Confining the equilibrium size of ³B₂u in two electrons on four charges 2/3 (60° rhombus)

Two electrons move in the continuum around fixed point charges: X(1), X(2), X(3) and X(4) go round a rhombus of side R, whose angle at X(1) is 60°. In atomic units Ĥ = h₁ + h₂ + 1/r₁₂ + C/R, with h = −∇²/2 − (2/3)/r_X(1) − (2/3)/r_X(2) − (2/3)/r_X(3) − (2/3)/r_X(4). Here C/R is the centres' exact repulsion, so C is 5·(4/9)/1 + (4/9)/1.732 ≈ 2.479. The point group is D2h, with X(1) at (0.87, 0, 0)R, X(2) at (0, 0.50, 0)R, X(3) at (−0.87, 0, 0)R and X(4) at (0, −0.50, 0)R. E(R) is the lowest level in ³B₂u (transforming like y). Where is its minimum, with the shape held fixed?

Bounds are rounded outwards (lower ones down, upper ones up), C is rounded down in the bound for small R, and each chord's constant term comes from its rounded slope. Gaps and percentages come from the printed numbers, and the gaps are rounded up.

At each size, h is replaced by certified lower bounds on its levels, and 1/r₁₂ by the smaller (Q r₁₂ Q)⁻¹ on a set Q of orbital pairs. That is Bazley's lower bound on E, and it also gives a ρ below the next level. A normalized ψ of K correlated Gaussians gives the upper bound λ, with residual r = (Ĥ − λ)ψ. For a shift c that makes Ĥ + c positive, (Ĥ − E)(Ĥ − ρ)/(Ĥ + c) ≥ 0. This weighted form of Temple's inequality puts E within the gap μ(ρ + c)/(ρ − λ) of λ, for a certified μ ≥ ⟨r|(Ĥ + c)⁻¹|r⟩, rounded up far enough to cover the rounding of λ. An uncertified scan with a small basis locates the well and guides the choice of sizes. At R = 3.67, where ρ = −0.355 and c = 1.755:

K | λ | weighted gap
8 | −0.5650 | 0.00589·1.4/0.2100 ≤ 0.0393
16 | −0.56748 | 0.00128·1.4/0.21248 ≤ 0.00844
32 | −0.56794 | 0.000205·1.4/0.21294 ≤ 0.00135
64 | −0.568016 | 2.65×10⁻⁵·1.4/0.213016 ≤ 0.000175
128 | −0.5680251 | 3.44×10⁻⁶·1.4/0.2130251 ≤ 0.0000227
256 | −0.56802616 | 5.94×10⁻⁷·1.4/0.21302616 ≤ 0.00000391

The well's lowest upper bound is U = −0.56802616, at R = 3.67. Other sizes, each with its own c, can do with fewer Gaussians where they lie well above that:

R | Bazley | ρ | K | λ | weighted gap | best lower bound L | seconds
1 | 0.1416 | 0.373 | 8 | 0.1501 | 0.0102·3.795/0.2229 ≤ 0.1737 | 0.1416 | 17
2.1 | −0.4884 | −0.238 | 8 | −0.4805 | 0.00858·1.972/0.2425 ≤ 0.0698 | −0.4884 | 17
3.1 | −0.5661 | −0.346 | 64 | −0.562063 | 2.89×10⁻⁵·1.505/0.216063 ≤ 0.000202 | −0.562265 | 20
3.48 | −0.5706 | −0.353 | 128 | −0.5674687 | 4.12×10⁻⁶·1.425/0.2144687 ≤ 0.0000274 | −0.5674961 | 37
3.61 | −0.5712 | −0.354 | 256 | −0.56797042 | 5.41×10⁻⁷·1.41/0.21397042 ≤ 0.00000357 | −0.56797399 | 140
3.65 | −0.5715 | −0.354 | 256 | −0.56801893 | 5.31×10⁻⁷·1.397/0.21401893 ≤ 0.00000347 | −0.56802240 | 120
3.67 | −0.5712 | −0.355 | 256 | −0.56802616 | 5.94×10⁻⁷·1.4/0.21302616 ≤ 0.00000391 | −0.56803007 | 130
3.695 | −0.5714 | −0.354 | 256 | −0.56801996 | 5.22×10⁻⁷·1.406/0.21401996 ≤ 0.00000343 | −0.56802339 | 140
3.73 | −0.5712 | −0.355 | 256 | −0.56798376 | 4.60×10⁻⁷·1.391/0.21298376 ≤ 0.00000301 | −0.56798677 | 110
3.85 | −0.5706 | −0.356 | 128 | −0.5676346 | 3.45×10⁻⁶·1.391/0.2116346 ≤ 0.0000227 | −0.5676573 | 38
4.2 | −0.5679 | −0.356 | 64 | −0.565046 | 2.59×10⁻⁵·1.344/0.209046 ≤ 0.000167 | −0.565213 | 17
5.3 | −0.5525 | −0.422 | 32 | −0.54960 | 0.000170·1.261/0.12760 ≤ 0.00169 | −0.55129 | 12
8.5 | −0.5100 | −0.469 | 8 | −0.5070 | 0.00253·1.33/0.0380 ≤ 0.0886 | −0.5100 | 15
16 | −0.4783 | −0.464 | 8 | −0.4769 | 0.000313·1.472/0.0129 ≤ 0.0358 | −0.4783 | 26
32 | −0.4610 | −0.453 | 8 | −0.46061 | 0.000304·1.56/0.00761 ≤ 0.06232 | −0.4610 | 23
65 | −0.4525 | −0.449 | 8 | −0.45234 | 0.000304·1.603/0.00334 ≤ 0.14591 | −0.4525 | 18

Scaling lengths by R turns R²Ĥ into a kinetic energy plus R times a fixed potential, so R²E is concave and lies above its chords. Between sizes a and b, R²(E − U) is therefore at least its own chord less |U|(R − a)(b − R). Give each size with L > U the reach w = R√((L − U)/|U|), rounded down. By Cauchy–Schwarz, E stays above U between two sizes whose reaches add up to more than the step between them:

R | L − U | w | w + next w, against the step
1 | 0.70962616 | 1.11 | 1.896 > 1.1
2.1 | 0.07962616 | 0.786 | 1.098 > 1
3.1 | 0.00576116 | 0.312 | 0.418 > 0.38
3.48 | 0.00053006 | 0.106 | 0.1405 > 0.13
3.61 | 0.00005217 | 0.0345 | 0.04389 > 0.04
3.65 | 0.00000376 | 0.00939 | —
3.67 | −0.00000391 | no reach | —
3.695 | 0.00000277 | 0.00815 | 0.03915 > 0.035
3.73 | 0.00003939 | 0.031 | 0.1291 > 0.12
3.85 | 0.00036886 | 0.0981 | 0.3931 > 0.35
4.2 | 0.00281316 | 0.295 | 1.204 > 1.1
5.3 | 0.01673616 | 0.909 | 3.619 > 3.2
8.5 | 0.05802616 | 2.71 | 9.06 > 7.5
16 | 0.08972616 | 6.35 | 20.15 > 16
32 | 0.10702616 | 13.8 | 43.1 > 33
65 | 0.11552616 | 29.3 | —

For small R, uniting the centres and dropping the electrons' repulsion (1s 2s, charge 8/3) gives E ≥ −40/9 + 2.4788/R, which is at least −0.32 up to R = 0.6. Its reach there is 0.396, and 1.506 > 0.4 joins it to R = 1. For large R, the lowest level of h is above −0.2531 at R = 65 and never falls on stretching (Lieb and Simon), so from there on E ≥ −0.5062 > U. Over all R, then, E is lowest between R = 3.65 and 3.695 (±0.61%). The chords there, rounded down to R²E ≥ 7.62779752 − 4.16308930R and 7.68946849 − 4.17989338R, keep E above −0.5680314 and −0.5680337, so that minimum is in [−0.5680337, −0.56802616]. The minimum is between 0.12358171 and 0.1235893 below separated centres with one 1s electron on a charge 2/3 and one 1s electron on another charge 2/3 (−2/9 − 2/9 = −4/9), a depth known to ±0.0031%. Other ways of breaking up, or of changing shape, may lie lower. Bazley's bounds alone first exceed U at R = 3.1 and 4.2, going outwards.